Raising a lower bound a few operators at a time: the π and unpaired electrons of triplet carbodiimide

Triplet carbodiimide (CH₂N₂, SMILES N=C=N, with its heavy atoms numbered from the left). Bond lengths in Å: N1–C, C–N3 1.27. We keep 4 electrons in 5 localized ROHF/cc-pVDZ orbitals of the triplet, and freeze the other 18. Filled in the mean field: 1 = π(N1–C–N3). Half filled: 2 = p(N1) − p(N3), 3 = sp(C). Empty: 4 = π*(N1–C–N3), 5 = outer π(N1–C–N3). Outer orbitals lie beyond the valence shells.

Let a_p and b_p remove an up and a down electron from orbital p, and E_pq = a_p†a_q + b_p†b_q. Then H = Σ h_pq E_pq + ½ Σ (pq|rs) (E_pq E_rs − δ_qr E_ps) is defined by these rounded integrals, with h_pq = h_qp and (pq|rs) = (qp|rs) = (rs|pq). Any others are set to zero. That can drop small repulsion integrals. With that and the rounding, this H is only a model of the active space. Energies are in millihartree.
h11 = −1667, h22 = −1423, h33 = −1500, h44 = −1268, h55 = −613, h14 = 114, h15 = 185, h45 = −102
(11|11) = 431, (11|22) = 404, (11|33) = 397, (11|44) = 452, (11|55) = 378, (22|22) = 442, (22|33) = 333, (22|44) = 415, (22|55) = 352, (33|33) = 560, (33|44) = 448, (33|55) = 364, (44|44) = 500, (44|55) = 399, (55|55) = 352
(12|12) = 139, (13|13) = 17, (14|14) = 99, (15|15) = 50, (23|23) = 6, (24|24) = 110, (25|25) = 34, (34|34) = 36, (35|35) = 10, (45|45) = 55
(11|14) = −29, (11|15) = −70, (11|45) = 16, (22|14) = 50, (22|15) = −63, (22|45) = −30, (33|14) = −86, (33|15) = −78, (33|45) = 59, (44|14) = −48, (44|15) = −94, (44|45) = 34, (55|14) = −30, (55|15) = −51, (55|45) = 16
(12|24) = 116, (12|25) = −42, (13|34) = −17, (13|35) = −8, (14|15) = 11, (14|45) = −62, (15|45) = −13, (24|25) = −42, (34|35) = 8

E₀ is the lowest energy of this finite-basis H for 4 electrons with total spin 1. ⟨H⟩ is linear in the moments γ_pq = ⟨E_pq⟩ and Γ(pq|rs) = ⟨E_pq E_rs⟩ − δ_qr γ_ps, the spin-free one- and two-electron reduced density matrices (RDMs). As H is real, we can take the state to be real, with γ_pq = γ_qp and Γ(pq|rs) = Γ(rs|pq) = Γ(qp|sr). Minimizing ⟨H⟩ over all values of the moments that meet a chosen set of necessary conditions is a semidefinite program, and gives a lower bound (the variational 2-RDM method, or bootstrap).

Our operators are the excitations E_pq, the triplet excitations M_pq = √6 b_p†a_q, the singlet pairs S_pq = b_q a_p + b_p a_q, the triplet pairs T_pq = √6 a_q a_p, the hole pairs S† and T†, and c_p = √2 a_p and c†. The square roots only clear fractions. Averaging a state over all directions of its spin leaves γ and Γ unchanged, so we always do so, for trial states too. Then γ and Γ determine the averages of our operators' products. Normal ordering gives
⟨E_pq†E_rs⟩ = δ_pr γ_qs + Γ(qp|rs)
⟨M_pq†M_rs⟩ = 3δ_pr γ_qs − Γ(qp|rs) − 2Γ(qs|rp)
⟨S_pq†S_rs⟩ = Γ(pr|qs) + Γ(ps|qr)
⟨T_pq†T_rs⟩ = Γ(pr|qs) − Γ(ps|qr)
For holes, add 2δ_pq w_rs + 2δ_rs w_pq − δ_ps w_rq − δ_rq w_ps to each Γ(pq|rs), where w = δ − γ.

The N-representability conditions that we impose are:
- Sum rules, two for the number of electrons and one for the total spin: R = Σ γ_pp − 4, R_pq = Σ_r Γ(pq|rr) − 3γ_pq and V = Σ Γ(pq|qp) + 4 are zero.
- Box bounds: 0 ≤ γ_pp ≤ 2, 0 ≤ Γ(pp|qq) ≤ 4, and any other γ is within ±1 and Γ within ±2.
- ⟨A†A⟩ ≥ 0 for each single operator A above.
- The square O†O has ⟨O†O⟩ ≥ 0 for every real combination O of the operators in a chosen basis, so that their moment matrix ⟨A†B⟩ is positive semidefinite. It has a block for each type of operator, and the constant 1 counts as type E. Complete blocks give the P (S, T), Q (S†, T†) and G (E, M) conditions.

This H is small enough to diagonalize, so we do that first. To make a trial state, we take the main kets of the exact lowest state, and optimize and round their amplitudes. This trial state, which we don't normalize, gives an upper bound. In its kets, pq creates the singlet pair a_p†b_q† + a_q†b_p†, pp creates a_p†b_p†, and a lone p creates a_p†.
ψ = 50|11 2 3⟩ + 7|24 1 3⟩ − 6|44 2 3⟩ + 3|12 3 4⟩ + 3|34 1 2⟩ − |12 3 5⟩ − |55 2 3⟩
Its energy is U ≈ −4099.943, and its correlation energy, counted from its first ket, is 47. The orbitals hold 1.92, 1.00, 1.00, 0.08 and 0.00 electrons. By the gap we mean U minus the lower bound, and by a gain or loss a rise or fall of the lower bound. We also solve with complete blocks beforehand, and use that bound and E₀ to judge our progress and decide when to stop.

We start from 25 operators, and add 16 by a quick search that, after each solve, takes the candidate with the highest estimated gain per operator. That gives this basis:
Complete blocks: S†, T†
Block E: E34, E35
Block M: M34, M35
Block S: all but S11, S13, S23, S33, S34 and S35
Block T: T14, T15, T45
The bound is then −4183.8.

At each step we look for single operators or small groups that would rule out the current minimizer, and shortlist them, mainly by cheap estimates that use ψ. We try each candidate by solving again, and keep the one that raises the bound most per operator. Those that we show or work through are picked afterwards: the winner, and a sample that favours large gains and violations. Choices are made before rounding, and ties or very near ties are broken arbitrarily. Gains, losses and computed bounds follow from the rounded gaps, so a very small gain or loss shows as zero. Moments, matrix entries, weights and other diagnostics are each rounded from unrounded values, so they can disagree in the last digits, or show as zero when small. Numbers are computed in floating point unless they are called proved. Proved bounds are rounded outwards, and the windows between them come from the printed numbers, as do percentages. By the minimizer we mean the optimal moments, taken near their analytic centre if they aren't unique.

The dual solution is a certificate: it writes ⟨H⟩ as the bound plus nonnegative terms, such as weighted squares. A term's slack is its value in ψ, so the slacks add up to the gap and show where the bound, or ψ, falls short. In a tight certificate, an operator's square can therefore have a large weight only if the operator nearly annihilates ψ. A certificate's split into squares isn't unique, so squares that we quote in different places can come from different splits. If a square averages to −v at the minimizer, forcing it up to zero should raise the bound by about kv²/2, where k is its stiffness. A new operator often gains more than that, since it allows other squares too. One extra solve gives the stiffness of every square: 1/k = gᵀ(∇²Φ)⁻¹g, where g is the gradient of that average with respect to the independent moments, and Φ = −μ Σ log det is the interior-point solver's barrier, summed over the blocks and scalar inequalities, at the central path's point with μ = gap/200.

Step 1. The gap is 83.9. We try 22 candidates, and show 10.
Terms with most slack, taking at most one from each block: the square of S11† + 0.6 S22† + 0.47 S33† + 0.45 S44† + … with weight 51 has 28; the square of T12† − 0.37 T25† + 0.04 T24† with weight 47 has 22.
(a) The minimizer has Γ(34|34) = −0.49 (0.00 in ψ; coefficient 36 in ⟨H⟩, counting every term with this moment), Γ(33|33) = 0 and Γ(44|44) = 0.17. For O = S33 + 0.8 S44,
⟨O†O⟩ = 2Γ(33|33) + 1.28Γ(44|44) + 3.2Γ(34|34) = 0.00 + 0.22 − 1.57 = −1.35, against 0.03 in ψ.
Adding S33 would give the enlarged matrix the lowest eigenvalue −0.95, whose eigenvector's square has stiffness 35, which suggests a gain of 16. It gains 12.5.
(b) The minimizer has Γ(15|33) = 0.51 (−0.02 in ψ; coefficient −156 in ⟨H⟩), γ11 = 1.77, γ15 = −0.055, γ55 = 0.015, Γ(11|33) = 1.63, Γ(13|31) = −0.83, Γ(13|35) = −0.36, Γ(33|55) = 0 and Γ(35|53) = 0. For O = M35 + 0.3 M31,
⟨O†O⟩ = [3γ55 − 2Γ(33|55) − Γ(35|53)] + 0.09[3γ11 − 2Γ(11|33) − Γ(13|31)] + 0.6[3γ15 − Γ(13|35) − 2Γ(15|33)] = 0.045 + 0.259 − 0.495 = −0.191, against 0.24 in ψ.
Adding M31 would give eigenvalue −0.18 and stiffness 150, so we expect 2.4. It gains 6.1.
Gains from other candidates: E11, E15 and E33 → 32.3; E15, E22 and E33 → 35.3; E15, E22 and E51 → 18.2; M15, M22 and M51 → 5.9; M31 and M43 → 9.8; M43 → 1.1; T12 and T25 → 19.7; T13 and T35 → 10.8.
We keep S33, which takes a singlet pair from sp(C).

Step 2. The gap is 71.4. We try 22 candidates, and show 9.
Slack in each block or other part of the certificate, leaving out any that rounds to zero: single operators 1, E 1, M 1, S 3, S† 32, T 2, T† 31.
(a) The minimizer has Γ(15|15) = −0.31 (−0.04 in ψ; coefficient 50 in ⟨H⟩), Γ(14|14) = −0.52 (−0.22 in ψ; coefficient 99 in ⟨H⟩), Γ(11|11) = 1.74, Γ(44|44) = 0.17, Γ(45|45) = −0.03 and Γ(55|55) = 0.01. For O = S55 + 0.7 S44 + 0.4 S11,
⟨O†O⟩ = 2Γ(55|55) + 0.98Γ(44|44) + 0.32Γ(11|11) + 2.8Γ(45|45) + 1.6Γ(15|15) + 1.12Γ(14|14) = 0.02 + 0.17 + 0.56 − 0.08 − 0.50 − 0.58 = −0.41, against 0.33 in ψ.
Adding S11 would give eigenvalue −0.31 and stiffness 160, so we expect 7.7. It gains 10.7.
(b) The minimizer has Γ(15|22) = −0.56 (−0.02 in ψ; coefficient −126 in ⟨H⟩), Γ(15|33) = 0.45 (−0.02 in ψ; coefficient −156 in ⟨H⟩), γ22 = 1.03, γ33 = 1, γ55 = 0.01, Γ(15|51) = 0.00, Γ(22|22) = 0.07, Γ(22|33) = 1.03 and Γ(33|33) = 0. For O = E15 + 0.7 E22 − 0.7 E33,
⟨O†O⟩ = [γ55 + Γ(15|51)] + 0.49[γ22 + Γ(22|22)] + 0.49[γ33 + Γ(33|33)] + 1.4Γ(15|22) − 1.4Γ(15|33) − 0.98Γ(22|33) = 0.01 + 0.54 + 0.49 − 0.78 − 0.63 − 1.01 = −1.38, against less than 0.01 in ψ.
Adding E15, E22 and E33 would give eigenvalue −0.70 and stiffness 210, so we expect 51. They gain 32.6, though none of them helps alone.
Gains from other candidates: E12 and E52 → 1.1; E15, E22 and E51 → 19.2; E15 and E33 → 10.7; M14, M15 and M41 → 1.7; M14, M15 and M51 → 4.2; M31 → 7.4; T12 and T25 → 20.2.
We keep E15, E22 and E33. The new certificate has E22 in the square of E15 − 0.29 E33 + 0.28 E22, with weight 85.

Step 3. The gap is 38.8. We try 22 candidates, and show 9.
(a) The minimizer has Γ(33|45) = −0.14 (0.00 in ψ; coefficient 118 in ⟨H⟩), Γ(34|53) = 0.05 (0.00 in ψ; coefficient 16 in ⟨H⟩), Γ(33|44) = 0.13, Γ(33|55) = 0, Γ(34|43) = −0.13 and Γ(35|53) = 0. For O = T35 + 0.5 T34,
⟨O†O⟩ = [Γ(33|55) − Γ(35|53)] + 0.25[Γ(33|44) − Γ(34|43)] + [Γ(33|45) − Γ(34|53)] = 0.000 + 0.065 − 0.190 = −0.125, against 0.028 in ψ.
Adding T34 and T35 would give eigenvalue −0.10 and stiffness 100, so we expect 0.5. They gain 1.3, though neither helps alone.
(b) The minimizer has Γ(14|14) = −0.45 (−0.22 in ψ; coefficient 99 in ⟨H⟩), Γ(11|11) = 1.85 and Γ(44|44) = 0.02. For O = S44 + 0.2 S11,
⟨O†O⟩ = 2Γ(44|44) + 0.08Γ(11|11) + 0.8Γ(14|14) = 0.040 + 0.148 − 0.360 = −0.172, against 0.024 in ψ.
Adding S11 would give eigenvalue −0.27 and stiffness 330, so we expect 12. It gains 14.6.
(c) The minimizer has Γ(15|15) = −0.26 (−0.04 in ψ; coefficient 50 in ⟨H⟩), γ11 = 1.85, γ55 = 0.006 and Γ(15|51) = 0.000. For O = E15 + 0.1 E51,
⟨O†O⟩ = [γ55 + Γ(15|51)] + 0.01[γ11 + Γ(15|51)] + 0.2Γ(15|15) = 0.006 + 0.019 − 0.052 = −0.027, against 0.013 in ψ.
Adding E51 would give eigenvalue −0.034 and stiffness 2400, so we expect 1.4. It gains 2.4.
Gains from other candidates: E14 → 4.2; M14 and M15 → 0.4; M21 and M24 → 1.6; M21, M24 and M25 → 3.3; M24 and M25 → 1.1; c4 and c5 → 0.4.
We keep S11, which takes a singlet pair from π(N1–C–N3). To see why S44 and S11 go together, note that S44|44 2 3⟩ = S11|11 2 3⟩. These kets have amplitudes −6 and 50 in ψ, so they cancel in S44 + 0.12 S11. Its square averages to 0 in ψ, against 0.054 for S44 alone. The new certificate has S11 in the square of S44 + 0.76 S55 + 0.38 S22 + 0.25 S11 + …, with weight 47, and its cross terms with S11 supply 47 of the coefficient 99 of Γ(14|14) in ⟨H⟩.

Step 4. The gap is 24.15. We try 22 candidates, and show 9.
Slack by part: single operators 4.5, E 0.3, M 1.6, S 3.8, S† 10.8, T 0.8, T† 2.4.
(a) The minimizer has Γ(14|22) = −0.459 (−0.02 in ψ; coefficient 100 in ⟨H⟩), γ11 = 1.89, γ14 = −0.015, γ44 = 0.107, Γ(11|22) = 1.88, Γ(12|21) = −0.88, Γ(12|24) = 0.12, Γ(22|44) = 0.133 and Γ(24|42) = −0.02. For O = M24 − 0.3 M21,
⟨O†O⟩ = [3γ44 − 2Γ(22|44) − Γ(24|42)] + 0.09[3γ11 − 2Γ(11|22) − Γ(12|21)] − 0.6[3γ14 − Γ(12|24) − 2Γ(14|22)] = 0.075 + 0.251 − 0.452 = −0.126, against 0.17 in ψ.
Adding M21 and M24 would give eigenvalue −0.13 and stiffness 220, so we expect 1.9. They gain 1.55, though neither helps alone.
(b) The minimizer has Γ(14|33) = 0.43 (−0.02 in ψ; coefficient −172 in ⟨H⟩), γ22 = 1, γ33 = 1, Γ(14|41) = 0.00, Γ(22|22) = 0, Γ(22|33) = 0.98 and Γ(33|33) = 0. For O = E14 + 0.8 E22 − 0.8 E33,
⟨O†O⟩ = [γ44 + Γ(14|41)] + 0.64[γ22 + Γ(22|22)] + 0.64[γ33 + Γ(33|33)] + 1.6Γ(14|22) − 1.6Γ(14|33) − 1.28Γ(22|33) = 0.11 + 0.64 + 0.64 − 0.73 − 0.69 − 1.25 = −1.28, against 0.03 in ψ.
Adding E14 would give eigenvalue −0.57 and stiffness 46, so we expect 7.5. It gains 2.57.
(c) For O = E22 − E33 + 0.4 E41,
⟨O†O⟩ = [γ22 + Γ(22|22)] + [γ33 + Γ(33|33)] + 0.16[γ11 + Γ(14|41)] − 2Γ(22|33) + 0.8Γ(14|22) − 0.8Γ(14|33) = 1.00 + 1.00 + 0.30 − 1.96 − 0.37 − 0.34 = −0.37, against 0.30 in ψ.
Adding E41 would give eigenvalue −0.18 and stiffness 140, so we expect 2.3. It gains 2.20.
Gains from other candidates: E31 → 0.76; E45 → 2.19; M24 and M25 → 0.26; S13 and S34 → 1.29; S34 and S35 → 1.50; T34 and T35 → 0.78.
We keep E14, which moves an electron from π*(N1–C–N3) to π(N1–C–N3). Since E14 takes an electron from the nearly empty π*(N1–C–N3), it nearly annihilates ψ, and its square averages to only 0.027 there. The new certificate has E14 in the square of E15 + 0.35 E22 − 0.31 E33 + 0.08 E14, with weight 74, and its cross terms with E14 supply 12 of the coefficient 22 of Γ(14|51) in ⟨H⟩.

Step 5. The gap is 21.58. We try 22 candidates, and show 9.
Terms with most slack: the square of S13† − 0.2 S34† − 0.1 S35† with weight 84 has 5; the square of S55 + 0.94 S44 + 0.58 S45 − 0.31 S14 + … with weight 43 has 2.5; the square of S23 with weight 34 has 2.2.
The off-diagonal moments that lower the minimizer's energy most, relative to ψ, are Γ(12|24) = −0.35 (−0.27 in ψ; coefficient 232 in ⟨H⟩), Γ(14|14) = −0.37 (−0.22 in ψ; coefficient 99 in ⟨H⟩), Γ(33|45) = −0.09 (0.00 in ψ; coefficient 118 in ⟨H⟩) and Γ(13|34) = 0.20 (0.00 in ψ; coefficient −34 in ⟨H⟩).
add | lowest eigenvector of the enlarged matrix | eigenvalue −v | eigenvector's square in ψ | k | kv²/2 | gain
E31 | E34 − 0.2 E31 − 0.2 E35 | −0.015 | 0.056 | 510 | 0.06 | 0.11
E45 | 0.7 E45 + 0.5 E33 − 0.5 E22 + 0.08 E14 + … | −0.070 | 0.0017 | 440 | 1.1 | 2.07
E51 | E15 + 0.2 E14 + 0.06 E51 + 0.04 E22 + … | −0.0072 | 0.0048 | 6200 | 0.16 | 0.84
M24, M25 | 0.8 M25 + 0.6 M24 | −0.030 | 0.019 | 240 | 0.11 | 0.25
S34, S35 | 0.7 S34 + 0.7 S35 | −0.052 | 0.0071 | 850 | 1.1 | 1.19
T13, T34, T35 | 0.9 T35 + 0.5 T34 − 0.07 T13 | −0.088 | 0.040 | 100 | 0.39 | 0.84
T13, T35 | T35 − 0.04 T13 | −0.0039 | 0.0038 | 6500 | 0.05 | 0.13
T24, T25 | T25 − 0.2 T24 | −0.012 | 0.0085 | 620 | 0.04 | 0.33
T34, T35 | 0.9 T35 + 0.5 T34 | −0.074 | 0.028 | 120 | 0.33 | 0.61
We keep E45, which moves an electron from outer π(N1–C–N3) to π*(N1–C–N3). Since E45 takes an electron from the nearly empty outer π(N1–C–N3), it nearly annihilates ψ, and its square averages to only 0.0015 there. The new certificate has E45 in the square of E15 − 0.86 E45 + 0.33 E22 − 0.29 E33 + …, with weight 84, and its cross terms with E45 supply 42 of the coefficient 118 of Γ(33|45) in ⟨H⟩.

Step 6. The gap is 19.51. We try 22 candidates, and show 4.
Gains from some candidates: E11 and E44 → 0.46; E51 → 0.53; M21 and M25 → 0.08; S13 and S34 → 1.27.
A larger group can help where its members can't. So when progress is slow, we may also add many of a block's operators at once, and repeatedly drop those that the certificate needs least. Of the groups along the way that are small enough for one step (never over 14) and keep over 15% of the gain that the pruning starts with, we take the one that gains most per operator. Blocks that are hardly violated or lack fewer than four operators are left out. A dash means that the operators added gain too little to be worth pruning, or that pruning left no such group.
block | lowest eigenvalue if complete | missing operators | gain from all | group left by pruning | its gain | per operator
E | −0.061 | 19 | 2.58 | E21, E24, E31, E41, E51 | 2.38 | 0.48
M | −0.10 | 23 | 7.13 | M14, M15, M22, M33, M41, M51 | 5.19 | 0.87
S | −0.034 | 4 | 1.51 | – | – | –
T | −0.049 | 7 | 1.11 | – | – | –
We keep M14, M15, M22, M33, M41 and M51.

Step 7. The gap is 14.32. We try 22 candidates, and show 6.
Slack by part: single operators 3.5, E 0.6, M 4.1, S 1.3, S† 2.2, T 1.9, T† 0.7.
Terms with most slack: the square of M14 + 0.66 M15 − 0.21 M22 + 0.17 M33 + … with weight 48 has 3.4; the square of T14 − 0.91 T15 − 0.61 T45 with weight 16 has 1.9.
Off the diagonal, the energy is lowered most by Γ(14|14) = −0.32 (−0.22 in ψ; coefficient 99 in ⟨H⟩), Γ(14|33) = 0.03 (−0.02 in ψ; coefficient −172 in ⟨H⟩), Γ(14|22) = −0.07 (−0.02 in ψ; coefficient 100 in ⟨H⟩) and Γ(13|34) = 0.12 (0.00 in ψ; coefficient −34 in ⟨H⟩).
add | eigenvector | −v | in ψ | k | kv²/2 | gain
1 | 0.5 E22 + 0.4 E33 + 0.2 E15 − 0.8 + … | −0.018 | 0.0004 | 14000 | 2.3 | 2.46
E11, E44 | 0.5 E22 − 0.5 E11 − 0.5 E44 + 0.5 E33 + … | −0.10 | 0.001 | 570 | 2.9 | 2.85
E41 | 0.7 E14 + 0.5 E22 − 0.4 E33 + 0.1 E41 + … | −0.024 | 0.0065 | 620 | 0.18 | 0.84
M11 | 0.7 M15 − 0.6 M14 + 0.3 M11 + 0.2 M22 + … | −0.018 | 0.023 | 1300 | 0.21 | 0.72
S13, S34 | S34 − 0.2 S13 | −0.023 | 0.042 | 2000 | 0.53 | 0.41
T12, T25 | T25 − 0.04 T12 | −0.0052 | 0.0027 | 8400 | 0.11 | 0.18
We keep the constant.

Step 8. The gap is 11.86. We try 22 candidates, and show 9.
(a) The minimizer has Γ(12|25) = 0.08 (0.04 in ψ; coefficient −84 in ⟨H⟩) and Γ(25|52) = 0.0009 (−0.0007 in ψ; coefficient 34 in ⟨H⟩). For A = T25 and B = T12,
⟨A†A⟩ = Γ(22|55) − Γ(25|52) = 0
⟨A†B⟩ = Γ(12|25) − Γ(15|22) = 0.113, ⟨B†B⟩ = Γ(11|22) − Γ(12|21) = 2.87
So O = A − 0.04B has ⟨O†O⟩ = −0.0044, against 0.0023 in ψ.
Adding T12 and T25 would give eigenvalue −0.0044 and stiffness 15000, so we expect 0.15. They gain 0.22, though neither helps alone.
(b) The minimizer has Γ(45|54) = −0.005 (0.000 in ψ; coefficient 55 in ⟨H⟩) and Γ(45|55) = 0.004 (0.000 in ψ; coefficient 32 in ⟨H⟩). For A = E45 and B = E55,
⟨A†A⟩ = γ55 + Γ(45|54) = 0.00058
⟨A†B⟩ = Γ(45|55) = 0.0036, ⟨B†B⟩ = γ55 + Γ(55|55) = 0.0107
So O = A − 0.3B has ⟨O†O⟩ = −0.00062, against 0.0017 in ψ.
Adding E55 would give eigenvalue −0.0024 and stiffness 36000, so we expect 0.10. It gains 0.44.
(c) The minimizer has γ15 = −0.029 (−0.018 in ψ; coefficient 370 in ⟨H⟩) and Γ(12|25) = 0.08 (0.04 in ψ; coefficient −84 in ⟨H⟩). For A = M15, B = M11, C = M14 and D = M22,
⟨A†A⟩ = 3γ55 − 2Γ(11|55) − Γ(15|51) = 0.0166
⟨A†B⟩ = 3γ15 − 3Γ(11|15) = −0.035, ⟨B†B⟩ = 3γ11 − 3Γ(11|11) = 0.116
⟨A†C⟩ = 3γ45 − 2Γ(11|45) − Γ(14|51) = 0.006, ⟨B†C⟩ = 3γ14 − 3Γ(11|14) = 0.014, ⟨C†C⟩ = 3γ44 − 2Γ(11|44) − Γ(14|41) = 0.29
⟨A†D⟩ = −2Γ(12|25) − Γ(15|22) = −0.119, ⟨B†D⟩ = −Γ(11|22) − 2Γ(12|21) = −0.08, ⟨C†D⟩ = −2Γ(12|24) − Γ(14|22) = 0.60, ⟨D†D⟩ = 3γ22 − 3Γ(22|22) = 2.94
So O = A + 0.4B − 0.2C + 0.1D has ⟨O†O⟩ = −0.011, against 0.029 in ψ.
Adding M11 would give eigenvalue −0.018 and stiffness 1900, so we expect 0.31. It gains 0.86.
Gains from other candidates: E11 → 0.14; E31 → 0.05; E41 → 0.77; M44 → 0.82; M45 → 0.16; S13 and S34 → 0.22.
We keep M11, which flips the spin in π(N1–C–N3). The new certificate has M11 in the square of M15 − 0.91 M14 + 0.23 M22 + 0.21 M11 − 0.08 M33 + …, with weight 53, and its cross terms with M11 supply 3.7 of the coefficient 17 of Γ(13|31) in ⟨H⟩.

Step 9. The gap is 11.00. We try 22 candidates, and show 9.
add | eigenvector | −v | in ψ | k | kv²/2 | gain
E41 | 0.7 E14 + 0.5 E22 − 0.4 E33 + 0.1 E41 + … | −0.021 | 0.0059 | 750 | 0.17 | 0.66
E55 | 0.5 E45 − 0.4 E22 − 0.4 E55 + 0.6 + … | −0.0020 | 0.00088 | 97000 | 0.19 | 0.29
M44 | 0.7 M14 − 0.7 M44 − 0.2 M22 + 0.1 M33 + … | −0.022 | 0.075 | 760 | 0.18 | 0.71
M44, M45 | 0.6 M44 − 0.6 M45 − 0.5 M14 + 0.1 M22 + … | −0.040 | 0.070 | 510 | 0.41 | 1.04
S13, S34 | S34 − 0.08 S13 | −0.0057 | 0.023 | 7200 | 0.12 | 0.21
S13, S35 | S35 − 0.05 S13 | −0.0021 | 0.0026 | 15000 | 0.03 | 0.08
S34, S35 | 0.7 S34 + 0.7 S35 | −0.0048 | 0.0071 | 2200 | 0.03 | 0.03
T12, T24, T25 | 0.9 T25 − 0.4 T24 − 0.06 T12 | −0.020 | 0.0088 | 1000 | 0.20 | 0.57
T24, T25 | 0.9 T25 − 0.3 T24 | −0.010 | 0.013 | 1600 | 0.08 | 0.19
We keep M44, which flips the spin in π*(N1–C–N3).

Step 10. The gap is 10.29. We try 22 candidates, and show 7.
Off the diagonal, the energy is lowered most by Γ(14|14) = −0.31 (−0.22 in ψ; coefficient 99 in ⟨H⟩), Γ(14|22) = −0.06 (−0.02 in ψ; coefficient 100 in ⟨H⟩) and Γ(24|24) = −0.04 (0.00 in ψ; coefficient 110 in ⟨H⟩).
add | eigenvector | −v | in ψ | k | kv²/2 | gain
E13, E43 | E13 − 0.08 E43 + 0.04 E35 + 0.03 E34 | −0.0054 | 0.020 | 1500 | 0.02 | 0.04
E31 | 0.9 E35 + 0.5 E34 − 0.06 E31 | −0.0038 | 0.0092 | 5700 | 0.04 | 0.07
E41 | 0.7 E14 + 0.4 E22 − 0.4 E33 + 0.1 E41 + … | −0.021 | 0.0052 | 940 | 0.21 | 0.69
M45 | 0.8 M45 + 0.4 M14 − 0.4 M44 − 0.1 M22 + … | −0.023 | 0.040 | 880 | 0.23 | 0.33
S13, S34, S35 | 0.7 S34 + 0.7 S35 − 0.1 S13 | −0.020 | 0.019 | 1500 | 0.30 | 0.42
S13, S35 | S35 − 0.05 S13 | −0.0026 | 0.0031 | 11000 | 0.04 | 0.06
T12, T24, T25 | 0.9 T25 − 0.4 T24 − 0.05 T12 | −0.020 | 0.0066 | 1200 | 0.24 | 0.48
We keep E41, which moves an electron from π(N1–C–N3) to π*(N1–C–N3). Note that E14|44 2 3⟩ = E41|11 2 3⟩. These kets have amplitudes −6 and 50 in ψ, so they cancel in E14 + 0.12 E41. Its square averages to 0.00039 in ψ, against 0.027 for E14 alone. The new certificate has E41 in the square of E45 − 0.76 E15 − 0.7 E22 − 0.49 E14 − 0.08 E41 + …, with weight 53, and its cross terms with E41 supply 6.5 of the coefficient 22 of Γ(14|15) in ⟨H⟩.

Step 11. The gap is 9.60. We try 22 candidates, and show 7.
(a) The minimizer has Γ(34|43) = −0.089 (−0.063 in ψ; coefficient 36 in ⟨H⟩), Γ(34|53) = −0.006 (0.005 in ψ; coefficient 16 in ⟨H⟩), Γ(33|45) = −0.011 (−0.005 in ψ; coefficient 118 in ⟨H⟩), Γ(33|44) = 0.089, Γ(33|55) = 0.004 and Γ(35|53) = −0.004. For O = S34 + S35,
⟨O†O⟩ = [Γ(33|44) + Γ(34|43)] + [Γ(33|55) + Γ(35|53)] + 2[Γ(33|45) + Γ(34|53)] = 0.000 + 0.000 − 0.034 = −0.034, against 0.014 in ψ.
Adding S34 and S35 would give eigenvalue −0.017 and stiffness 2200, so we expect 0.32. They gain 0.26, though neither helps alone.
(b) The minimizer has Γ(24|52) = −0.031 (0.000 in ψ; coefficient −84 in ⟨H⟩), Γ(22|45) = 0.017 (−0.005 in ψ; coefficient −60 in ⟨H⟩), Γ(22|44) = 0.09, Γ(22|55) = 0.001, Γ(24|42) = 0.00 and Γ(25|52) = 0.001. For O = T25 − 0.4 T24,
⟨O†O⟩ = [Γ(22|55) − Γ(25|52)] + 0.16[Γ(22|44) − Γ(24|42)] − 0.8[Γ(22|45) − Γ(24|52)] = 0.000 + 0.014 − 0.038 = −0.024, against 0.017 in ψ.
Adding T24 and T25 would give eigenvalue −0.020 and stiffness 1400, so we expect 0.28. They gain 0.36, though neither helps alone.
(c) The minimizer has Γ(55|55) = 0.006 (0.001 in ψ) and Γ(44|44) = 0.08 (0.03 in ψ). For A = M55 and B = M44,
⟨A†A⟩ = 3γ55 − 3Γ(55|55) = 0
⟨A†B⟩ = −Γ(44|55) − 2Γ(45|54) = −0.018, ⟨B†B⟩ = 3γ44 − 3Γ(44|44) = 0.052
So O = A + 0.3B has ⟨O†O⟩ = −0.0061, against 0.016 in ψ.
Adding M55 would give eigenvalue −0.012 and stiffness 2200, so we expect 0.16. It gains 0.29.
Gains from other candidates: E21, E24 and E25 → 0.08; E51 → 0.19; M45 → 0.60; T12, T24 and T25 → 0.74.
We keep M45, which moves an electron from outer π(N1–C–N3) to π*(N1–C–N3) and flips its spin. The new certificate has M45 in the square of M14 − 0.5 M15 − 0.39 M44 + 0.37 M45 + …, with weight 60, and its cross terms with M45 supply 51 of the coefficient 68 of Γ(44|45) in ⟨H⟩.

With 18 operators added, the bound is −4108.94 and the gap is 9.00. We stop here to keep the program small.

To judge what completing one block would gain, we can add up kv²/2 over the negative eigenvectors that it would have at the last minimizer:
block | lowest eigenvalue | Σ kv²/2 | gain
E | −0.012 | 0.59 | 1.00
M | −0.0074 | 0.05 | 0.09
S | −0.016 | 0.23 | 0.36
T | −0.012 | 0.19 | 0.37
Completing every block, which gives all of P, Q and G, would leave a gap of 7.67. Adding the T1 and T2 conditions as well, ⟨O†O + OO†⟩ ≥ 0 for every cubic O, would leave 0.484.

For a proof in whole numbers, we take the conditions that we chose, and leave out operators or split blocks wherever that loses little. We then search for whole numbers near their sum-of-squares certificate for 20⟨H⟩, by lattice reduction and simulated annealing, having found nothing good enough for 4⟨H⟩ or 10⟨H⟩. Each Gram matrix Z below is given by its lower triangle. It is positive semidefinite, since in Gaussian elimination every pivot is positive, and so Σ Z_AB ⟨A†B⟩ ≥ 0.

1: 3940
E33: −2110 1307
E45: −422 644 1199
E15: 228 −537 −961 1089
E22: −1823 783 −255 351 1055
E14: −519 78 −391 459 460 310
E41: −78 10 −61 75 71 49 8
Pivots: 3940, 177, 167, 92, 0.23, 9.3, 0.16

E35: 727
E34: 201 62
Pivots: 727, 6.4

M15: 3258
M14: −72 1260
M45: −301 201 280
M44: 202 −351 −152 158
M22: 144 −285 −59 88 70
M11: 188 −222 −62 65 57 61
M41: −46 −169 −15 41 36 26 24
M33: 56 156 23 −42 −33 −24 −22 21
M51: −134 −19 12 −4 −1 −4 5 −5 6
Pivots: 3258, 1258, 222, 21, 0.48, 6.6, 0.08, 0.08, 0.03

S15: 3707
S14: −430 3075
S45: 400 −798 713
S44: −123 −180 −165 663
S22: −420 604 −420 430 505
S33: −80 −151 80 170 0 441
S55: −53 −112 −117 275 170 50 186
S11: 33 −11 −25 111 70 33 49 20
Pivots: 3707, 3025, 483, 564, 18, 114, 22, 0.04

S24: 2818
S25: −897 1197
S12: 892 −340 286
Pivots: 2818, 911, 0.20

S22†: 904
S14†: 556 663
S11†: 625 228 544
S44†: 120 36 106 21
S33†: 30 −19 52 10 12
Pivots: 904, 321, 36, 0.02, 1.6

S12†: 3254
S24†: 930 266
S25†: −214 −61 15
Pivots: 3254, 0.20, 0.80

S13†: 776
S34†: −72 7
S35†: −58 5 5
Pivots: 776, 0.32, 0.21

Single squares, with |O|² = O†O: 1015|S34|² + 520|S23|²
Sum rules: −15859 R + 3631 R11 − 3204 R14 − 1828 R15 + 1023 R22 + 3485 R33 + 4369 R44 + 1108 R45 + 3365 R55 − 266 V
Subtract the averages of all these from 20⟨H⟩. For example, these coefficients of 20⟨H⟩ split as follows:
γ15: 7400 = 334 (E) + 1038 (M) + 544 (S†) + 5484 (sum rules)
Γ(12|21): 2780 = −228 (M) + 286 (S) + 3254 (S†) − 532 (sum rules)
Γ(12|24): 4640 = 996 (M) + 1784 (S) + 1860 (S†)
Γ(13|31): 340 = 96 (M) + 776 (S†) − 532 (sum rules)
Γ(14|14): 1980 = 98 (E) + 1014 (M) + 444 (S) + 424 (S†)
Γ(14|41): 1980 = 318 (E) − 1544 (M) + 3075 (S) + 663 (S†) − 532 (sum rules)
Γ(23|32): 120 = 132 (M) + 520 (single squares) − 532 (sum rules)
The remainder is −82208 + 85γ55 + 3385Γ(11|55) + 1440Γ(22|55) + 231Γ(33|33) + 425Γ(33|55) + 3Γ(44|44) + 93Γ(44|55) + 49Γ(55|55), which by the box bounds is at least −82208.
So E₀ ≥ −82208/20. The computed bound was −4108.94, so this shorter proof gives up 1.46.

With the trial state, we have proved −4110.40 ≤ E₀ ≤ −4099.94, a window of 10.46, or 22% of ψ's correlation energy. Our earlier diagonalization gave E₀ ≈ −4100.33, so the lower bound is off by 10.07 and the upper by 0.39.